Handy–Bessis bounds for a linear rotor in the potential 30 cos θ + 50 cos²θ, with M = 0

A linear rigid rotor at an angle θ to a field has H = J² + V, with V = 30 cos θ + 50 cos²θ, in units of its rotational constant. Its angular momentum about the field is M = 0, and J is not truncated. Bound the lowest level of this sector, E₀.

Bounds, including derived ones, are rounded outwards (lower ones down, upper ones up). Widths and widening factors come from the printed numbers.

Let z = cos θ, with a prime for d/dz. The lowest state has no node, so μₜ = ∫zᵗψ dz are the moments of a positive measure. For a test function h, (H − E)h = R with
  R = (z² − 1)h″ + 2zh′ + (50z² + 30z − E)h.
At E = E₀, ∫Rψ dz = 0. Taking h = zᵗ gives
  50μₜ₊₂ + 30μₜ₊₁ + [t(t + 1) − E]μₜ − t(t − 1)μₜ₋₂ = 0
With μ₀ = 1, in terms of E and μ₁,
  μ₂ = 0.02E − 0.6μ₁
  μ₃ = −0.012E + 0.32μ₁ + 0.02Eμ₁
  μ₄ = (100 + 12E + E² − 300μ₁ − 60Eμ₁)/2500
  μ₅ = (−300 − 6E² + 1440μ₁ + 200Eμ₁ + 5E²μ₁)/12500
  μ₆ = (−200 + 460E + 28E² + E³ − 20640μ₁ − 300Eμ₁ − 90E²μ₁)/125000

Their Hankel matrix must be positive, also when weighted by 1 − z². For instance,
  μ₂ − μ₁² = 0.02E − 0.6μ₁ − μ₁² ≥ 0
  μ₂μ₄ − μ₃² = (100E − 6E² + E³ − 3000μ₁ + 300Eμ₁ − 30E²μ₁ − 3800μ₁² + 200Eμ₁² − 50E²μ₁²)/125000 ≥ 0
Where that fails, some h has R > 0, which the integral above forbids at E₀. At E = −0.5,
  h = z⁴ + 1.6z³ − 0.4z² − 0.7z + 0.45
  h′ = 4z³ + 4.8z² − 0.8z − 0.7
  h″ = 12z² + 9.6z − 0.8
  R = 50z⁶ + 110z⁵ + 48.5z⁴ − 27z³ − 13.1z² + 2.15z + 1.025
R is positive for −1 < z < 1, with minimum 0.066 at z ≈ −0.342. As h > 0 too, the local energy E + R/h exceeds E, and E₀ > −0.5 (Barta).
At E = 1.26,
  h = −z⁸ + 100z⁷ + 80z⁶ − 220z⁵ − 70z⁴ + 247z³ − 34.6z² − 113z + 51.59
  h′ = −8z⁷ + 700z⁶ + 480z⁵ − 1100z⁴ − 280z³ + 741z² − 69.2z − 113
  h″ = −56z⁶ + 4200z⁵ + 2400z⁴ − 4400z³ − 840z² + 1482z − 69.2
  R = −50z¹⁰ + 4970z⁹ + 6929.26z⁸ − 3126z⁷ − 6784.8z⁶ − 272.8z⁵ + 1968.2z⁴ + 364.78z³ − 134.504z² − 17.92z + 4.1966
R is positive for −1 < z < 1, with minimum 0.026 at z ≈ −0.351. Also h > 0, so E₀ > 1.26.
At E = 7,
  h = z⁴ − 200z³ + 100z² + 200z − 70
  h′ = 4z³ − 600z² + 200z + 200
  h″ = 12z² − 1200z + 200
  R = 50z⁶ − 9970z⁵ − 987z⁴ + 12000z³ + 2388z² − 1900z + 290
R is positive for −1 < z < 1, with minimum 53 at z ≈ −0.769. Here h changes sign at z ≈ −0.945 and 0.331. Kept only where h < 0, so that hR < 0, the test function is a trial state of energy below E, so E₀ < 7.
At E = 1.42,
  h = z⁸ − 20z⁷ − 15z⁶ + 50z⁵ + 17z⁴ − 53.3z³ + 7.4z² + 24.85z − 10.827
  h′ = 8z⁷ − 140z⁶ − 90z⁵ + 250z⁴ + 68z³ − 159.9z² + 14.8z + 24.85
  h″ = 56z⁶ − 840z⁵ − 450z⁴ + 1000z³ + 204z² − 319.8z + 14.8
  R = 50z¹⁰ − 970z⁹ − 1279.42z⁸ + 958.4z⁷ + 1685.3z⁶ + 114z⁵ − 463.14z⁴ − 99.414z³ + 34.042z² + 9.403z + 0.57434
R is positive for −1 < z < 1, with minimum 0.014 at z ≈ −0.120. Here h changes sign at z ≈ 0.592, so E₀ < 1.42.
The table has the best bounds found as more moments are used, each with an exactly checked h. Diagonalization guides the search for E. The interval's width is relative to the first excitation energy in this sector, E₁ − E₀ ≈ 11.6.

moments up to | matrix size | E₀ | width | seconds
z² | 2 | [−4.6, 80.2] | 7.3 | 0.02
z⁴ | 3 | [−3.2, 19.1] | 1.9 | 0.02
z⁶ | 4 | [0.03, 5.5] | 0.47 | 0.02
z⁸ | 5 | [0.86, 1.81] | 0.082 | 0.02
z¹⁰ | 6 | [1.27, 1.40] | 0.011 | 0.03
z¹² | 7 | [1.3317, 1.3407] | 7.8×10⁻⁴ | 0.05
z¹⁴ | 8 | [1.33584, 1.33628] | 3.8×10⁻⁵ | 0.04
z¹⁶ | 9 | [1.336070, 1.336084] | 1.2×10⁻⁶ | 0.04
z²⁰ | 11 | [1.3360762, 1.3360763] | 8.6×10⁻⁹ | 0.07

With moments up to z⁸: leaving out the matrix weighted by 1 − z² widens the interval to [0.78, 2.0], by a factor of 1.3.

E₀ is concave in the coefficient of z in V, with slope ⟨z⟩. The same method gives E₀ ≥ 1.66268 at 29 and E₀ ≥ 0.998094 at 31. The chords to E₀ ≤ 1.3360763 at 30 put ⟨z⟩ in [−0.338, −0.326], and diagonalization gives −0.332.

Let E* be the lowest level for M = 1. With test functions (1 − z²)^(1/2) h,
  R = (z² − 1)h″ + 4zh′ + (50z² + 30z + 2 − E)h
  50μₜ₊₂ + 30μₜ₊₁ + [(t + 1)(t + 2) − E]μₜ − t(t − 1)μₜ₋₂ = 0
  μ₂ = −0.04 + 0.02E − 0.6μ₁
  μ₃ = 0.024 − 0.012E + 0.24μ₁ + 0.02Eμ₁
  μ₄ = (88 + 4E + E² − 60Eμ₁)/2500
At E = 2.4,
  h = z⁶ − 20z⁵ − 3.5z⁴ + 38z³ − 3.8z² − 20.3z + 10.02
  h′ = 6z⁵ − 100z⁴ − 14z³ + 114z² − 7.6z − 20.3
  h″ = 30z⁴ − 400z³ − 42z² + 228z − 7.6
  R = 50z⁸ − 970z⁷ − 721.4z⁶ + 1003z⁵ + 823.4z⁴ − 60.2z³ − 102.48z² − 0.48z + 3.592
R is positive for −1 < z < 1, with minimum 0.049 at z ≈ −0.311. Also h > 0, so E* > 2.4.
At E = 3,
  h = z⁶ + 200z⁵ + 80z⁴ − 320z³ + 40z² + 190z − 85
  h′ = 6z⁵ + 1000z⁴ + 320z³ − 960z² + 80z + 190
  h″ = 30z⁴ + 4000z³ + 960z² − 1920z + 80
  R = 50z⁸ + 10030z⁷ + 10053z⁶ − 5800z⁵ − 5470z⁴ + 1260z³ + 850z² − 60z + 5
R is positive for −1 < z < 1, with minimum 2.7 at z ≈ −0.560. Here h changes sign at z ≈ 0.597, so E* < 3.
Moments up to z²⁰ put E* in [2.6638568, 2.6638569], and E* − E₀ in [1.3277805, 1.3277807].